Testing the harmonic approximation for a cosh-type well on the line

(a) A particle on the line has H = −d²/dx² + V with V = (1/4) cosh²x − sech⁶x (ħ²/2m = 1). E₀ is its lowest energy. Let C be the estimate of E₀ from the harmonic approximation at the minimum of V. Prove or refute the claim E₀ ≥ C.
(b) As in (a), with V = 2 cosh²x − sech⁶x.
(c) As in (a), with V = 4 cosh²x − sech⁶x.

Bounds are rounded outwards (lower ones down, upper ones up), and in the proof C is rounded towards E₀. Gaps and percentages come from the rounded numbers as printed.

(a) The ground state has no node, so work among even states. Put y = sech²x ∈ (0, 1], so that y′ = −2y tanh x, tanh²x = 1 − y and V = 1/(4y) − y³.

V is least at x = 0, where V ≈ −3/4 + (13/4)x², a 1-dimensional oscillator. So C = −3/4 + √(13/4) = √13/2 − 3/4 > 1.052.

The state ψ = (sech x)^a has ⟨yⁿ⁺¹⟩/⟨yⁿ⟩ = 2(a + n)/(2a + 2n + 1), and kinetic energy a²/(2a + 1). So ⟨H⟩ = a²/(2a + 1) + (2a − 1)/(8(a − 1)) − 8a(a + 1)(a + 2)/((2a + 1)(2a + 3)(2a + 5)), which has a minimum near a = 1.61, and a = 3/2 gives E₀ ≤ 9/16 + 1/2 − 35/64 = 33/64 < 0.516. That is less than C, so the claim is false.

A valid lower bound. For real W(x), integrating ‖ψ′ + Wψ‖² by parts gives H = A†A + U, with A = d/dx + W and U = V + W′ − W². As A†A ≥ 0, E₀ ≥ inf U, and a number lies under U if the difference can be written with no negative term. With W = a tanh x, U = 1/(4y) − a² + (a² + a)y − y³, and inf U is largest near a = 1.06. For W = (13/12) tanh x,
  W′ = 13y/12 and W² = 169/144 − 169y/144
  U = 1/(4y) − 169/144 + 325y/144 − y³
  y(U − 161/576) = 1/4 − 93y/64 + 325y²/144 − y⁴ = (y − 3/8)²[(1 − y)(7/4 + y) + 5/576] + (11/144)(y − 3/16)² ≥ 0
so E₀ ≥ 161/576 > 0.279.

So 0.279 ≤ E₀ ≤ 0.516, a gap of 20% of the zero-point energy (1.20). Numerically (uncertified) E₀ ≈ 0.4501. On the same scale the lower bound misses it by 14%, and the upper by 5.5%. C ≈ 1.0528 lies above the numerical E₀ by 50% of that scale.

(b) Put y = sech²x ∈ (0, 1], so that y′ = −2y tanh x, tanh²x = 1 − y and V = 2/y − y³.

V is least at x = 0, where V ≈ 1 + 5x², a 1-dimensional oscillator. So C = 1 + √5 > 3.236.

The state ψ = (sech x)^a has ⟨yⁿ⁺¹⟩/⟨yⁿ⟩ = 2(a + n)/(2a + 2n + 1), and kinetic energy a²/(2a + 1). So ⟨H⟩ = a²/(2a + 1) + (2a − 1)/(a − 1) − 8a(a + 1)(a + 2)/((2a + 1)(2a + 3)(2a + 5)), which has a minimum near a = 2.57, and a = 3 gives E₀ ≤ 9/7 + 5/2 − 160/231 = 1429/462 < 3.094. That is less than C, so the claim is false.

A valid lower bound. With W = (a + by) tanh x, U = 2/y − a² + (a² − 2ab + a − 2b)y + (2ab − b² + 3b)y² + (b² − 1)y³, and inf U is largest near a = 2.40 and b = −0.518. For W = (19/8 − y/2) tanh x,
  W′ = 27y/8 − 3y²/2 and W² = 361/64 − 513y/64 + 21y²/8 − y³/4
  U = 2/y − 361/64 + 729y/64 − 33y²/8 − 3y³/4
  y(U − 23/8) = 2 − 545y/64 + 729y²/64 − 33y³/8 − 3y⁴/4 = (1 − y)[(3/4)y(y − 1/2)² + (45/8)(y − 143/240)² + 31/10240] ≥ 0
so E₀ ≥ 23/8 = 2.875.

So 2.875 ≤ E₀ ≤ 3.094, a gap of 11% of the zero-point energy (2.00). Numerically (uncertified) E₀ ≈ 3.0049. On the same scale the lower bound misses it by 6.5%, and the upper by 4.5%. C ≈ 3.2361 lies above the numerical E₀ by 12% of that scale.

(c) Put y = sech²x ∈ (0, 1], so that y′ = −2y tanh x, tanh²x = 1 − y and V = 4/y − y³.

V is least at x = 0, where V ≈ 3 + 7x², a 1-dimensional oscillator. So C = 3 + √7 > 5.645.

The state ψ = (sech x)^a has ⟨yⁿ⁺¹⟩/⟨yⁿ⟩ = 2(a + n)/(2a + 2n + 1), and kinetic energy a²/(2a + 1). So ⟨H⟩ = a²/(2a + 1) + 2(2a − 1)/(a − 1) − 8a(a + 1)(a + 2)/((2a + 1)(2a + 3)(2a + 5)), which has a minimum near a = 3.16, and a = 3 gives E₀ ≤ 9/7 + 5 − 160/231 = 1292/231 < 5.594. That is less than C, so the claim is false.

A valid lower bound. With W = (a + by) tanh x, U = 4/y − a² + (a² − 2ab + a − 2b)y + (2ab − b² + 3b)y² + (b² − 1)y³, and inf U is largest near a = 3.29 and b = −0.861. For W = (41/12 − y) tanh x,
  W′ = 65y/12 − 3y² and W² = 1681/144 − 2665y/144 + 47y²/6 − y³
  U = 4/y − 1681/144 + 3445y/144 − 65y²/6
  y(U − 65/12) = 4 − 2461y/144 + 3445y²/144 − 65y³/6 = (1 − y)[(65/6)(y − 29/48)² + 631/13824] ≥ 0
so E₀ ≥ 65/12 > 5.416.

So 5.416 ≤ E₀ ≤ 5.594, a gap of 7.0% of the zero-point energy (2.55). Numerically (uncertified) E₀ ≈ 5.5466. On the same scale the lower bound misses it by 5.1%, and the upper by 1.9%. C ≈ 5.6458 lies above the numerical E₀ by 3.9% of that scale.